Two-sided bounds on the four lowest ¹S levels of the two-electron ion with Z = 1.1

Two electrons move in continuous space around a fixed nucleus of charge 1.1. In atomic units,
H = p₁²/2 + p₂²/2 − 1.1/r₁ − 1.1/r₂ + 1/r₁₂.
The ¹S sector has L = 0, even parity and symmetry in the positions of 1 and 2. Its continuum starts at E∞ = −0.605, the 1s energy of the one-electron ion. Enclose its lowest levels E₁ ≤ E₂ ≤ E₃ ≤ E₄, relative to the binding energies Bₖ = E∞ − Eₖ.

Bounds and the final ranges are rounded outwards (lower ends down, upper ends up). Gaps, shortfalls and percentages in the text come from the printed numbers, unless stated otherwise.

Dropping the repulsion. Removing the positive term 1/r₁₂ lowers every level and leaves the hydrogenic energies −0.605/n₁² − 0.605/n₂², of which those with both particles above 1s lie in the continuum. So E₁ ≥ −1.210000 (1s²), E₂ ≥ −0.756250 (1s2s), E₃ ≥ −0.672223 (1s3s), E₄ ≥ −0.642813 (1s4s) and E₅ ≥ −0.629200 (1s5s). These products are symmetrized. The radial functions begin 1s ∝ exp(−1.1r), 2s ∝ (1 − 0.55r) exp(−0.55r), 3s ∝ (1 − 0.733r + 0.0896r²) exp(−0.3667r) and 4s ∝ (1 − 0.825r + 0.151r² − 0.00693r³) exp(−0.275r).

Bazley's projection. Part of the repulsion can be put back: summed over the lowest j of these states, Cauchy–Schwarz gives 1/r₁₂ ≥ Σ |m⟩(D⁻¹)ₘₙ⟨n| with Dₘₙ = ⟨m|r₁₂|n⟩. For 1s², 1s2s, 1s3s and 1s4s,
D ≈ [1.99, −0.579, −0.244, −0.146; −0.579, 5.61, −1.65, −0.699; −0.244, −1.65, 12.4, −3.43; −0.146, −0.699, −3.43, 21.9],
D⁻¹ ≈ [0.524, 0.0613, 0.0209, 0.00871; 0.0613, 0.195, 0.0303, 0.0114; 0.0209, 0.0303, 0.0893, 0.0151; 0.00871, 0.0114, 0.0151, 0.0484],
whose diagonal keeps 76%, 76%, 77% and 73% of their mean repulsions 0.688, 0.255, 0.116 and 0.0660. Adding such a matrix, unrounded, to the j energies and diagonalizing gives the bounds below, for some of the j tried. States left out keep their energies, and are named in brackets where they set a bound.
j | up to | E₁ ≥ | E₂ ≥ | E₃ ≥ | E₄ ≥ | E₅ ≥
1 | 1s² | −0.756250 (1s2s) | −0.707143 | −0.672223 (1s3s) | −0.642813 (1s4s) | −0.629200 (1s5s)
2 | 1s2s | −0.712076 | −0.672223 (1s3s) | −0.642813 (1s4s) | −0.629200 (1s5s) | −0.621806 (1s6s)
4 | 1s4s | −0.711761 | −0.629200 (1s5s) | −0.621806 (1s6s) | −0.617347 (1s7s) | −0.614454 (1s8s)
5 | 1s5s | −0.711698 | −0.621806 (1s6s) | −0.617347 (1s7s) | −0.614454 (1s8s) | −0.612470 (1s9s)
6 | 1s6s | −0.711660 | −0.617347 (1s7s) | −0.614454 (1s8s) | −0.612470 (1s9s) | −0.611050 (1s10s)
36 | 1s36s | −0.711563 | −0.607889 | −0.605926 | −0.605453 | −0.605442 (1s37s)
37 | 1s37s | −0.711563 | −0.607889 | −0.605926 | −0.605453 | −0.605419 (1s38s)
42 | 1s42s | −0.711563 | −0.607889 | −0.605926 | −0.605453 | −0.605328 (1s43s)
46 | 1s46s | −0.711562 | −0.607889 | −0.605926 | −0.605453 | −0.605274 (1s47s)
47 | 1s47s | −0.711562 | −0.607889 | −0.605926 | −0.605453 | −0.605268
54 | 1s54s | −0.711562 | −0.607889 | −0.605926 | −0.605453 | −0.605268

Temple and Lehmann. Take the bound on E₅ as ρ = −0.605268. No level lies between E₄ and ρ, so (H − E₄)(H + 0.605268) ≥ 0. Any ψ with ⟨H⟩ < −0.605268 and variance σ² then gives E₄ ≥ ⟨H⟩ − σ²/(−0.605268 − ⟨H⟩). Temple's bound uses the fourth Rayleigh–Ritz function, and Lehmann's the function that maximizes the right-hand side, among
ψ = P(Ω) exp(−1.1r₁ − 0.022r₂) + P(Ω − 2) exp(−1.1r₁ − 0.16r₂) + P(Ω − 2) exp(−1.3r₁ − 1.3r₂) + (1 ↔ 2),
where each P(n) is any polynomial of degree n in r₁, r₂, r₁₂ (absent for n < 0). For φ = exp(−1.1r₁ − 0.022r₂), with θᵢ the angle at particle i,
Hφ/φ ≈ −0.605242 − 1.078/r₂ + 1/r₁₂,
[H, r₁₂]φ/φ ≈ −2/r₁₂ + 1.1 cos θ₁ + 0.022 cos θ₂,
so a factor 1 + 0.5r₁₂ cancels φ's pole at r₁₂ = 0. The table gives the Ritz upper bound, that function's variance, the two lower bounds, and the gap from Lehmann to Ritz.
Ω | terms | Ritz | σ² | Temple | Lehmann | gap/B₄ | seconds
1 | 4 | 0.19937 | 1.30 | – | – | – | 0.02
2 | 12 | −0.605407 | 2.82e-5 | −0.81 | −0.60570 | 0.68 | 0.05
3 | 27 | −0.605427 | 7.94e-6 | −0.656 | −0.605475 | 0.11 | 0.1
4 | 52 | −0.6054309 | 1.60e-6 | −0.6153 | −0.605457 | 0.061 | 0.2
5 | 89 | −0.6054312 | 1.35e-7 | −0.60626 | −0.605453 | 0.051 | 0.6
6 | 141 | −0.6054312 | 2.65e-8 | −0.60560 | −0.605447 | 0.037 | 2
7 | 210 | −0.6054312 | 3.84e-9 | −0.605455 | −0.6054389 | 0.018 | 4
8 | 299 | −0.6054312 | 2.10e-9 | −0.605445 | −0.6054357 | 0.010 | 8
Up to Ω = 1 the Ritz value exceeds −0.605268, so no lower bound is given. At Ω = 3, by the unrounded values, Lehmann gives up about 7.2e-5 in ⟨H⟩ to cut σ² from 7.94e-6 to 1.04e-8. Interval arithmetic certifies −0.6054357 ≤ E₄ ≤ −0.6054312, and the upper bound gives the scale B₄ ≈ 0.0004312.

A certificate of 11 terms:
ψ = (1 − 0.068r₂ − 0.000223r₁₂ + 0.00135r₂² + 0.00000697r₂r₁₂ − 0.00000717r₂³ − 0.0000000415r₂²r₁₂) exp(−1.1r₁ − 0.022r₂) + (−0.978 − 0.0808r₂) exp(−1.1r₁ − 0.16r₂) + (−0.0194 − 0.0281r₂) exp(−1.3r₁ − 1.3r₂) + (1 ↔ 2)
has ⟨H⟩ ≈ −0.6053543 and σ² ≈ 1.043e-8. Subtracting 1.043e-8/0.0000863 gives E₄ ≥ −0.605476, which is 0.10 B₄ short of the upper bound. Refitting without each term in turn, with unrounded coefficients, multiplies the shortfall by 1.7, 2.1, 1.0, 2.9, 1.1, 4.6, 1.1, 1.7, 1.3, 1.0, 1.0. With so few terms the bound is still weaker than Bazley's −0.605453.

Lehmann's bound on E₄ at Ω = 5, with other proved values of ρ, each rounded down, and its shortfall from the upper bound −0.6054312:
level that ρ bounds, and how | ρ | E₄ ≥ | shortfall/B₄
E₅, Bazley, j = 37 | −0.605419 | −0.60583 | 0.92
E₅, as above | −0.605268 | −0.605453 | 0.051

Level 3. The lower bound on E₄, rounded down, now serves as ρ = −0.605436, with
ψ = P(Ω) exp(−1.1r₁ − 0.03r₂) + P(Ω − 2) exp(−1.3r₁ − 1.3r₂) + (1 ↔ 2). Its first term has Hφ/φ ≈ −0.60545 − 1.07/r₂ + 1/r₁₂.
Ω | terms | Ritz | σ² | Temple | Lehmann | gap/B₃ | seconds
1 | 4 | −0.00119 | 0.124 | – | – | – | 0.01
2 | 11 | −0.605624 | 4.37e-5 | −0.84 | −0.60618 | 0.64 | 0.03
3 | 23 | −0.605738 | 5.55e-5 | −0.79 | −0.60589 | 0.18 | 0.06
4 | 42 | −0.605810 | 4.50e-5 | −0.73 | −0.605882 | 0.083 | 0.2
5 | 69 | −0.6058439 | 2.82e-5 | −0.675 | −0.605880 | 0.042 | 0.5
7 | 154 | −0.6058627 | 6.52e-6 | −0.622 | −0.605879 | 0.019 | 2
9 | 290 | −0.6058651 | 1.05e-6 | −0.6084 | −0.605877 | 0.014 | 8
Up to Ω = 1 the Ritz value exceeds −0.605436, so no lower bound is given. At Ω = 3, by the unrounded values, Lehmann gives up about 1.8e-4 in ⟨H⟩ to cut σ² from 5.55e-5 to 3.90e-8. So −0.605877 ≤ E₃ ≤ −0.6058651, and the upper bound gives the scale B₃ ≈ 0.0008651.

A certificate of 10 terms:
ψ = (1 − 0.68r₂ + 0.077r₂² − 0.01r₁r₂ + 0.00042r₂r₁₂ + 0.01r₁r₁₂ − 0.0012r₂³ − 0.0000036r₂r₁₂² + 0.0000029r₁r₂³ − 0.0000029r₁r₂²r₁₂) exp(−1.1r₁ − 0.03r₂) + (1 ↔ 2)
has ⟨H⟩ ≈ −0.6055601 and σ² ≈ 4.04e-8. Subtracting 4.04e-8/0.0001241 gives E₃ ≥ −0.605886, which is 0.024 B₃ short of the upper bound. Refitted without each term in turn, the shortfall grows by factors of 1.2, 1.6, 5.1, 1.1, 1.1, 1.1, 16, 1.2, 1.3, 1.3.

Where the slack in E₃ is. By quadrature, each range of the larger distance holds these shares of the Ritz function's probability and variance:
max(r₁, r₂) | probability at Ω = 5 | σ² at Ω = 3 | σ² at Ω = 5
below 0.5 | < 0.1% | 36.8% | 34.7%
0.5 to 6 | 0.1% | 62.5% | 62.2%
6 to 90 | 53.9% | 0.7% | 2.8%
90 to 200 | 45.2% | < 0.1% | 0.1%
above 200 | 0.8% | < 0.1% | 0.2%

Level 2. The lower bound on E₃, rounded down, now serves as ρ = −0.60588, with
ψ = P(Ω) exp(−1.1r₁ − 0.21r₂) + P(Ω − 2) exp(−1.3r₁ − 1.3r₂) + (1 ↔ 2). Its first term has Hφ/φ ≈ −0.62705 − 0.89/r₂ + 1/r₁₂.
Ω | terms | Ritz | σ² | Temple | Lehmann | gap/B₂ | seconds
1 | 4 | −0.6013 | 0.00688 | – | – | – | 0.02
2 | 11 | −0.6059092 | 5.94e-4 | −21 | −0.683 | 30 | 0.04
3 | 23 | −0.6070912 | 2.06e-4 | −0.78 | −0.626 | 7.4 | 0.08
4 | 42 | −0.6074075 | 4.96e-5 | −0.640 | −0.6095 | 0.82 | 0.2
5 | 69 | −0.6075100 | 2.36e-5 | −0.622 | −0.60779 | 0.11 | 0.6
7 | 154 | −0.6075535 | 3.11e-6 | −0.6095 | −0.607575 | 0.0084 | 2
9 | 290 | −0.6075575 | 3.11e-7 | −0.60775 | −0.6075611 | 0.0014 | 9
Up to Ω = 1 the Ritz value exceeds −0.60588, so no lower bound is given. So −0.6075611 ≤ E₂ ≤ −0.6075575, and the upper bound gives the scale B₂ ≈ 0.002558.

Uncertified moments of three trial functions for E₂, where a cusp is the mean logarithmic slope of ψ at contact:
function | Ritz, Ω = 2 | Lehmann, Ω = 2 | Ritz, Ω = 9
⟨r₁⟩ = ⟨r₂⟩ | 9.874 | 9.322 | 15.49
⟨r₁₂⟩ | 18.46 | 17.35 | 29.65
⟨1/r₁₂⟩ | 0.06439 | 0.06681 | 0.04313
cusp in r₁ (Kato's value: −1.1) | −1.103 | −1.100 | −1.100
cusp in r₁₂ (Kato's value: 0.5) | 0.130 | 0.408 | 0.494

Level 1. The lower bound on E₂, rounded down, now serves as ρ = −0.6076, with
ψ = P(Ω) exp(−1.1r₁ − 0.85r₂) + P(Ω − 2) exp(−2.4r₁ − 2.4r₂) + (1 ↔ 2). Its first term has Hφ/φ ≈ −0.96625 − 0.25/r₂ + 1/r₁₂.
Ω | terms | Ritz | σ² | Temple | Lehmann | gap/B₁ | seconds
0 | 1 | −0.590 | 0.219 | – | – | – | 0.02
1 | 4 | −0.670 | 0.00802 | −0.80 | −0.747 | 1.1 | 0.01
2 | 11 | −0.6742 | 0.00287 | −0.718 | −0.6831 | 0.13 | 0.04
3 | 23 | −0.67475 | 3.15e-4 | −0.6795 | −0.6763 | 0.022 | 0.09
5 | 69 | −0.674808 | 7.69e-6 | −0.67493 | −0.674841 | 4.7e-4 | 0.8
7 | 154 | −0.674809245 | 2.121e-7 | −0.6748125 | −0.6748105 | 1.8e-5 | 3
9 | 290 | −0.674809251 | 3.04e-8 | −0.67480971 | −0.67480946 | 3.0e-6 | 8
Up to Ω = 0 the Ritz value exceeds −0.6076, so no lower bound is given. At Ω = 2, by the unrounded values, Lehmann gives up about 8.1e-4 in ⟨H⟩ to cut σ² from 0.00287 to 6.35e-4. So −0.67480946 ≤ E₁ ≤ −0.674809251, and the upper bound gives the scale B₁ ≈ 0.06981.

A certificate of 8 terms:
ψ = (1 + 0.55r₂ − 0.57r₁ + 0.44r₁₂ − 0.026r₁₂² + 0.033r₂³ − 0.022r₁r₂² + 0.032r₁r₂r₁₂) exp(−1.1r₁ − 0.85r₂) + (1 ↔ 2)
has ⟨H⟩ ≈ −0.67442 and σ² ≈ 5.83e-4. Subtracting 5.83e-4/0.06682 gives E₁ ≥ −0.6832, which is 0.12 B₁ short of the upper bound. Refitted without each term in turn, the shortfall grows by factors of 41, 3.3, 5.1, 31, 2.0, 2.9, 1.7, 3.4.

What mattered for E₁. With the space at Ω = 5 restricted in one way at a time, the unrounded bounds lie this far from the unrounded Ritz value at Ω = 9, in units of B₁:
restriction | terms | Ritz above | Lehmann below
full space | 69 | 8.5e-6 | 4.5e-4
without exp(−2.4r₁ − 2.4r₂) | 56 | 2.6e-5 | 0.0045
no r₁₂ in P | 27 | 0.23 | 8.2
even powers of r₁₂ in P | 42 | 0.016 | 2.3
P linear in r₁₂ | 46 | 4.8e-4 | 0.070
P quadratic in r₁₂ | 58 | 1.7e-5 | 0.0030
exact cusps for each exponential | 44 | 3.8e-5 | 0.0019

Bazley's slack. At j = 54, with an eigenvector of about 0.927 1s² − 0.367 1s2s − 0.066 1s3s − 0.032 1s4s + …, the bound E₁ ≥ −0.711562 falls short of the best upper bound by 0.53 B₁. By the unrounded bounds, adding the single state 2s² recovers 0.063% of the shortfall, 2p² 3.9%, 2s3s 0.023%, 2p3p 0.75%, 3s² 0.0024% and 3p² 0.049%. These gains needn't add, and these states together recover 6.0%.

What follows. Far out, the outer electron feels −0.1/r, so B = 0.005/ν² defines an effective quantum number ν. One unit of energy is about 27.211 eV, and the approximate values come from the lower ends. The last 3 columns show how far each lower bound falls short of the best upper one, divided by that level's scale.
k | Bₖ | ≈ Bₖ in eV | ν | no repulsion | Bazley | Lehmann
1 | 0.069809251 to 0.069809460 | 1.90 | 0.267 to 0.268 | 7.7 | 0.53 | 3.0e-6
2 | 0.0025575 to 0.0025611 | 0.0696 | 1.397 to 1.399 | 58 | 0.13 | 0.0014
3 | 0.0008651 to 0.0008770 | 0.0235 | 2.38 to 2.41 | 77 | 0.070 | 0.014
4 | 0.0004312 to 0.0004357 | 0.0117 | 3.38 to 3.41 | 87 | 0.051 | 0.010